Bosons with pair hopping on the triangular bilayer at filling 1/2

Each site of the infinite triangular bilayer (one layer directly above the other) holds any number of bosons, n = b†b. A site has 6 in-plane bonds and 1 interlayer bond.
H = −Σ_in-plane K_ij − 3 Σ_interlayer K_ij + Σ u_i, with K_ij = b_i†b_j + 0.2b_i†²b_j² + h.c. and u = 3n(n − 1).
Bound e, the lowest energy per site at mean density ⟨n⟩ = 1/2.

Bounds are rounded outwards (lower ones down, upper ones up). Gaps come from the printed numbers.

Anderson's bound writes H as a sum of overlapping cluster Hamiltonians h, each at least its lowest level. A chemical potential handles the density: replacing u by v = u + 8n shifts e by 4. Each h conserves N = Σ n, so small N can be diagonalized (levels at or near the minimum are rounded down, to certified floors). For the tail of large N, h is bounded by a sum of one-site floors, since K_ij ≤ κ_i + κ_j with κ = 0.8n + 0.2n².
An in-plane bond has h = −K₁₂ + (1/9)(v₁ + v₂). On |1, 1⟩, |2, 0⟩ (symmetrized) it is [16/9, −2; −2, 92/45]. For N = 0…2 the lowest levels are 0, −0.1112, −0.093. For whole n the floor is (2/15)n² − (11/45)n ≥ 0.2n − 16/45 on each end, so h ≥ 0.2N − 32/45, which is at least −0.1112 from N = 3 on.
An interlayer bond has 3 times the h of an in-plane bond.
So e ≥ −4 + 3 × (−0.1112) + 1/2 × (−0.3336) ≥ −4.501.

For the star of bonds around a site, let h be 0.53u + 4.03n at the centre, plus the mean of 0.32u + 2.74n − 3K over its 6 in-plane neighbours, plus 0.15u + 1.38n − 1.5K for its interlayer neighbour. For N = 0…7 the lowest levels are 0, −0.113, −0.184, −0.218, −0.2193, −0.188, −0.126, −0.034, and none is below 0.088 from there to N = 14. For whole n the floor is 0.69n² − 1.16n ≥ 0.18n − 0.65 on the centre, 0.06n² − (31/300)n ≥ 0.18n − 49/150 on each of 6 tips and 0.15n² − 0.27n ≥ 0.18n − 0.3 on one tip, so h ≥ 0.18N − 2.91, which is at least −0.21 from N = 15 on. The stars add up to H with u replaced by u + 8.15n, so e ≥ −4.075 − 0.2193 ≥ −4.295.

Trial states bound e from above. The best Gutzwiller product of one-site states that was found has probabilities P(0), P(1), … ≈ 0.591, 0.328, 0.071, 0.009, 0.001, <0.001, … with |⟨b⟩| = 0.71. From its unrounded amplitudes, on-site energy 0.6194 and hopping −4.8469 give e ≤ −4.227. Products of clusters of 2 sites, holding all the interlayer bonds, give −4.230. Those of 4 sites, holding 1/6 of the in-plane bonds and all the interlayer bonds, give −4.230.

In the table, a cluster's bonds first have equal weights within a class, each with its share of its ends. Then each u, n and bond gets its own weight. The chemical potential is optimized for every entry. Sectors up to the listed N (lower for a row's smaller clusters) are certified one by one, on symmetric states, which hold the lowest level by Perron–Frobenius. A star's rim is the bonds among its tips. Gaps from the reweighted bounds to −4.230 are relative to T = 4.84, the size of the hopping energy in the cluster product.
clusters | sites | N ≤ | states in the largest sector | e ≥ (equal) | e ≥ (reweighted) | gap | seconds
bonds | 2, 2 | 24 | 13 | −4.501 | −4.501 | 5.6% | 0.2
triangles + interlayer bonds | 3, 2 | 5 | 5 | −4.417 | −4.378 | 3.1% | 0.06
two triangles on one bond + interlayer bonds | 4, 2 | 6 | 30 | −4.408 | −4.366 | 2.8% | 0.1
stars | 8 | 14 | 1480 | −4.295 | −4.295 | 1.3% | 0.9
stars with their rims | 8 | 14 | 10846 | −4.298 | −4.295 | 1.3% | 4

For the stars, leaving the weights of n or of u unoptimized gives −4.295 or −4.295. With all weights free, also making equivalent sites agree on every P(n) up to n = 4 adds nothing visible. At the reweighted optimum (−4.295) the 8-site cluster has N = 4, and P(n) ≈ 0.574, 0.358, 0.064, 0.004, <0.001, … on a site of degree 7, against 0.590, 0.330, 0.070, 0.009, 0.001, <0.001, … in the cluster product. Thus −4.295 ≤ e ≤ −4.230.

With the hopping scaled by s, using reweighted stars:
s | e ≥ | Gutzwiller e ≤ | its largest |⟨b⟩|
1/4 | −0.868 | −0.787 | 0.65
1/2 | −1.955 | −1.861 | 0.69
3/4 | −3.112 | −3.026 | 0.70
5/4 | −5.491 | −5.446 | 0.71
As e is concave in s, the true hopping energy at s = 1 is at least (−5.491 + 4.23)/0.25 = −5.044 and at most (−4.23 + 1.955)/0.5 = −4.55.